H at 3 bohr from a dielectric: a lower bound from the local energy, built term by term

An electron is kept in z > 0 by a hard wall, and is at distance b from a nucleus B of charge 1, fixed on the z axis at z = 3. Its distance from B's mirror image A is a. The medium behind the wall gives each charge an image of −0.2 times that charge. E is the ground-state energy. In atomic units, without the constant Coulomb energy between A and B,
  H = −∇²/2 + V, with V = 1/(5a) − 1/b − 1/(20z).
A large variational calculation gives E ≈ −0.478092 (computed), and the continuum starts at −0.00125. The task is to prove a lower bound without a basis set.

The configurations are 0 ≤ a − b ≤ 6 ≤ a + b. Let c = (a² + b² − 36)/(2ab), the cosine of the angle between the directions to A and B. Also z = (a² − b²)/12. The lowest state is unique and has no nodes, so it is a function of a and b. With Δ = ∇²,
  |∇a|² = 1, |∇b|² = 1, ∇a·∇b = c, Δa = 2/a, Δb = 2/b.

The local energy of φ = exp(−S) is
  W = Hφ/φ = V + ΔS/2 − |∇S|²/2.
For any state ψ of this form, integration by parts gives ⟨ψ|H − W|ψ⟩ = ∫|∇ψ − ψ∇φ/φ|²/2 ≥ 0, so E ≥ inf W (Barta's inequality). Here S must be finite inside the region. It may have cusps, but no kink across a surface, which would add a delta function to W. W is concave in the coefficients of S, so optimizing them is a convex problem with one constraint for each configuration, and only a few constraints are active. Adding a multiple of f to S changes W at the rate Δf/2 − ∇S·∇f. It can raise the best bound by at most its coefficient times the sum of these rates, weighted by the active constraints' Lagrange multipliers. Limits are for ε → 0⁺. Where W diverges, the constraint is that its leading coefficient is not negative, and the rates are those of that coefficient. The rates use the printed coefficients. Multipliers and optimized values are only computed. The multipliers add up to 1, apart from those where W diverges, and negligible ones are left out. “Proved” means that W ≥ the bound, with its denominators cleared, was verified rigorously for all configurations by Bernstein subdivision. Proved bounds are rounded down, and the gaps and their percentages come from the bounds and E as printed.

Start with S = αb + βa + γ ln(a² − b²), for which
  W = (5β + 1)/(5a) + (α − 1)/b − 1/(20z) − 2γa²/(a² − b²)² − 2γb²/(a² − b²)² + 4γabc/(a² − b²)² − (β + 2γa/(a² − b²))²/2 − (α − 2γb/(a² − b²))²/2 − c(α − 2γb/(a² − b²))(β + 2γa/(a² − b²)).
With γ = −0.07, β = 0.015 and α = 1, E ≥ −0.535 is proved, which leaves a gap of 0.057 to the computed E.
At the optimum, the active constraints are:
  (1) a = 1/ε + 3 + 3.7ε, b = 1/ε + 3 − 3.7ε (far away): W → −α²/2 − αβ − β²/2 − 450γ²/1369 − 450γ/1369 − 3/74, multiplier 0.58
  (2) a = 3.565, b = 2.435 (between A and B): multiplier 0.42
  (3) a = 6 + ε, b = ε (at B): εW → α − 1, multiplier 0.88
Constraint (2) lies on a = 3 + 0.5ℓ, b = 3 − 0.5ℓ for some ℓ, where
  W = −γ(6 + ℓ)²/(72ℓ²) − γ(36 − ℓ²)/(36ℓ²) − γ(6 − ℓ)²/(72ℓ²) − 1/(10ℓ) + 2(5β + 1)/(5(6 + ℓ)) + 2(α − 1)/(6 − ℓ) − (γ(6 + ℓ)/(6ℓ) + γ(6 − ℓ)/(6ℓ) − α + β)²/2.

Each new term comes from a scan of simple ones, with constants sized from the variational wave function. Every candidate in turn is added, with all the coefficients roughly optimized, and one is picked by how much of the gap it closes, with a penalty for a long Δf. The other candidates shown are sampled afterwards, favouring those that gain, but leaving out any that beat it or nearly tie. Pairs of the candidates shown are tried too, though some may be skipped. A pair is kept only if it looks clearly better than those tried that include the term picked and have no tiny coefficient. The search also tries dropping a term that it added earlier, or changing any constant in it. These tries are reported only when they are adopted.

Round 1. About 50 candidates are tried for a term δf, including these:
  f = ln(10 + ab), Δf = −(360 − 30a² − 30b² − a³b − ab³)/(ab(10 + ab)²).
  f = ln(10 + a² − b²), Δf = −144/(10 + a² − b²)².
  f = a² − b², Δf = 0.
  f = b/a, Δf = 2/(ab) − 2c/a².
  f = ln(100 + a² − b²), Δf = −144/(100 + a² − b²)².
  f = ab/(30 + ab), Δf = −30(1080 − 90a² − 36ab − 90b² + a³b + ab³)/(ab(30 + ab)³).
With all the coefficients optimized again:
  f | rates at (1), (2), (3) | weighted sum | best δ | bound
  ln(10 + ab) | 0, −0.0075, 0.6 | 0.52 | 0.13 | −0.496
  ln(10 + a² − b²) | −0.090, 0.54, 0 | 0.17 | 0.45 | −0.488
  a² − b² | 0.68, 13, 0 | 5.9 | 0.0021 | −0.523
  b/a | 0, −0.330, 0.167 | 0.0084 | 0.17 | −0.533
  ln(100 + a² − b²) | 0.00047, 0.12, 0 | 0.051 | 0.64 | −0.504
  ab/(30 + ab) | 0, −0.0028, 0.2 | 0.17 | 0.30 | −0.494
Keep ln(10 + a² − b²), so that S = αb + βa + γ ln(a² − b²) + δ ln(10 + a² − b²).
With δ = 0.45, γ = −0.2, β = −0.0494 and α = 1.005, E ≥ −0.4887 is proved, which leaves a gap of 0.011.
At the optimum, the active constraints are:
  (1) a = 6.65, b = 0.77: multiplier 0.55
  (2) a = 4.5, b = 1.5 (between A and B): multiplier 0.3
  (3) a = 4.85, b = 1.15 (between A and B): multiplier 0.08
  (4) a = 1/ε + 3 + 5ε, b = 1/ε + 3 − 5ε (far away): W → −α²/2 − αβ − β²/2 − 9γ²/50 − 6γδ/25 − 2δ²/25 − 9γ/50 − 2δ/25 − 3/100, multiplier 0.07

Round 2. About 45 candidates are tried for a term ηf, including these:
  f = (a − b)³, Δf = −6a²/b + 30a + 6b²/a − 30b − 12ac + 12bc.
  f = a/(a + b), Δf = 2/(a(a + b)) − 2(2 + c)/(a + b)² − 2a/(b(a + b)²) + 4a(1 + c)/(a + b)³.
  f = 1/a, Δf = 0.
  f = 1/(a² + b²), Δf = −4(72 − a² − b²)/(a² + b²)³.
  f = b²/a, Δf = 6/a − 4bc/a².
  f = ln(20 + a + b), Δf = 2/(a(20 + a + b)) + 2/(b(20 + a + b)) − 2(1 + c)/(20 + a + b)².
With all the coefficients optimized again:
  f | rates at (1), (2), (3), (4) | weighted sum | best η | bound
  (a − b)³ | −100, 78, 99, 0 | −24 | −0.000032 | −0.4881
  a/(a + b) | −0.019, 0.092, 0.055, 0 | 0.022 | 0.054 | −0.4879
  1/a | 0.019, −0.049, −0.042, 0 | −0.0076 | −2.4 | −0.4812
  1/(a² + b²) | 0.0059, −0.020, −0.018, 0 | −0.0042 | −4.1 | −0.4828
  b²/a | 0.20, 0.041, 0.19, −0.96 | 0.070 | 0.059 | −0.4856
  ln(20 + a + b) | −0.018, 0.034, 0.041, 0 | 0.0036 | 0.15 | −0.4882
Keep 1/a, so that S = αb + βa + γ ln(a² − b²) + δ ln(10 + a² − b²) + η/a.
With η = −2.35, δ = 1.2, γ = −1, β = −0.052 and α = 1.0005, E ≥ −0.4814 is proved, which leaves a gap of 0.0033.
At the optimum, the active constraints are:
  (1) a = 6.8, b = 2: multiplier 0.76
  (2) a = 5.685, b = 0.315 (between A and B): multiplier 0.19
  (3) a = 4.5, b = 1.5 (between A and B): multiplier 0.05
  (4) a = 3 + 0.5ε, b = 3 − 0.5ε (at the wall, between A and B): ε²W → −2γ² − 2γ, multiplier 0.0016

Round 3. About 35 candidates are tried for a term ζf, including these:
  f = ln(3 + a + b), Δf = 2/(a(3 + a + b)) + 2/(b(3 + a + b)) − 2(1 + c)/(3 + a + b)².
  f = 1/(10 + a² − b²), Δf = 288/(10 + a² − b²)³.
  f = a², Δf = 6. It makes ε²W → −2ζ² at a = 1/ε + 6, b = 1/ε, so ζ = 0.
  f = 1/(a + b), Δf = −72/(ab(a + b)³).
With all the coefficients optimized again:
  f | rates at (1), (2), (3), (4) | weighted sum | best ζ | bound
  ln(3 + a + b) | −0.084, 0.37, 0.099, 0 | 0.011 | 0.075 | −0.4809
  1/(10 + a² − b²) | 0.0021, −0.0049, −0.010, 0 | 0.00017 | 6.4 | −0.4806
  1/(a + b) | 0.016, −0.093, −0.025, 0 | −0.0068 | −0.14 | −0.4807
Keep 1/(10 + a² − b²), so that S = αb + βa + γ ln(a² − b²) + δ ln(10 + a² − b²) + η/a + ζ/(10 + a² − b²).
With ζ = 6, η = −3.3, δ = 1.33, γ = −1, β = −0.0794 and α = 1.001, E ≥ −0.4808 is proved, which leaves a gap of 0.0027.
At the optimum, the active constraints are:
  (1) a = 6.72, b = 1.45: multiplier 0.71
  (2) a = 5.675, b = 0.325 (between A and B): multiplier 0.15
  (3) a = 4.57, b = 2.29: multiplier 0.14
  (4) a = 3 + 0.5ε, b = 3 − 0.5ε (at the wall, between A and B): ε²W → −2γ² − 2γ, multiplier 0.0012

Round 4. About 35 candidates are tried for a term κf, including these:
  f = (a − b)⁶, Δf = 12(a − b)⁵/a − 12(a − b)⁵/b + 60(1 − c)(a − b)⁴.
  f = (a − b)⁴, Δf = 8(a − b)³/a − 8(a − b)³/b + 24(1 − c)(a − b)².
  f = ln(a² + b²), Δf = 4(36 + a² + b²)/(a² + b²)².
  f = ab/(10 + a + b), Δf = 2a/(b(10 + a + b)) + 2b/(a(10 + a + b)) + 2c/(10 + a + b) − 2a(2 + c)/(10 + a + b)² − 2b(2 + c)/(10 + a + b)² + 4ab(1 + c)/(10 + a + b)³.
  f = ln(a + b), Δf = 2/(a(a + b)) + 2/(b(a + b)) − 2(1 + c)/(a + b)².
  f = 1/(a² + b²).
With all the coefficients optimized again:
  f | rates at (1), (2), (3), (4) | weighted sum | best κ | bound
  (a − b)⁶ | 7000, 26000, 1800, 0 | 9100 | 0.000000051 | −0.48029
  (a − b)⁴ | 74, 150, 170, 0 | 99 | 0.0000030 | −0.48045
  ln(a² + b²) | −0.148, 0.466, 0.201, 0 | −0.0070 | −0.096 | −0.48033
  ab/(10 + a + b) | −0.127, 0.670, −0.122, 0 | −0.0068 | −0.012 | −0.48060
  ln(a + b) | −0.113, 0.542, 0.00861, 0 | 0.0023 | 0.017 | −0.48059
  1/(a² + b²) | 0.00425, −0.0127, −0.00589, 0 | 0.00029 | 1.2 | −0.48043
Some of their pairs, including the one that looked best, as κf + νg:
  f | g | best κ, ν | bound
  ln(a² + b²) | ln(a + b) | −0.12, 0.034 | −0.48021
  (a − b)⁴ | 1/(a² + b²) | 0.0000044, 1.7 | −0.47996
  ln(a² + b²) | 1/(a² + b²) | −0.13, −0.53 | −0.48033
  (a − b)⁶ | ab/(10 + a + b) | 0.000000075, 0.032 | −0.48018
Keep (a − b)⁴ and 1/(a² + b²), so that S = αb + βa + γ ln(a² − b²) + δ ln(10 + a² − b²) + η/a + ζ/(10 + a² − b²) + κ(a − b)⁴ + ν/(a² + b²).
With ν = 1.7, κ = 0.000004, ζ = 9, η = −4.76, δ = 1.35, γ = −0.991, β = −0.0987 and α = 1.0037, E ≥ −0.48001 is proved, which leaves a gap of 0.0019.
The search went further, but those steps are left out, as each gained little or was not proved.

In all, S = 1.0037b − 0.0987a − 0.991 ln(a² − b²) + 1.35 ln(10 + a² − b²) − 4.76/a + 9/(10 + a² − b²) + 0.000004(a − b)⁴ + 1.7/(a² + b²)
gives E ≥ −0.48001. The gap is 3.4% of the first one, and 0.40% of the binding energy. Optimized, all the terms give −0.47996, and leaving out one that was added earlier would give:
  without ln(10 + a² − b²): −0.502
  without 1/a: −0.4820
  without 1/(10 + a² − b²): −0.4809
  without (a − b)⁴: −0.4804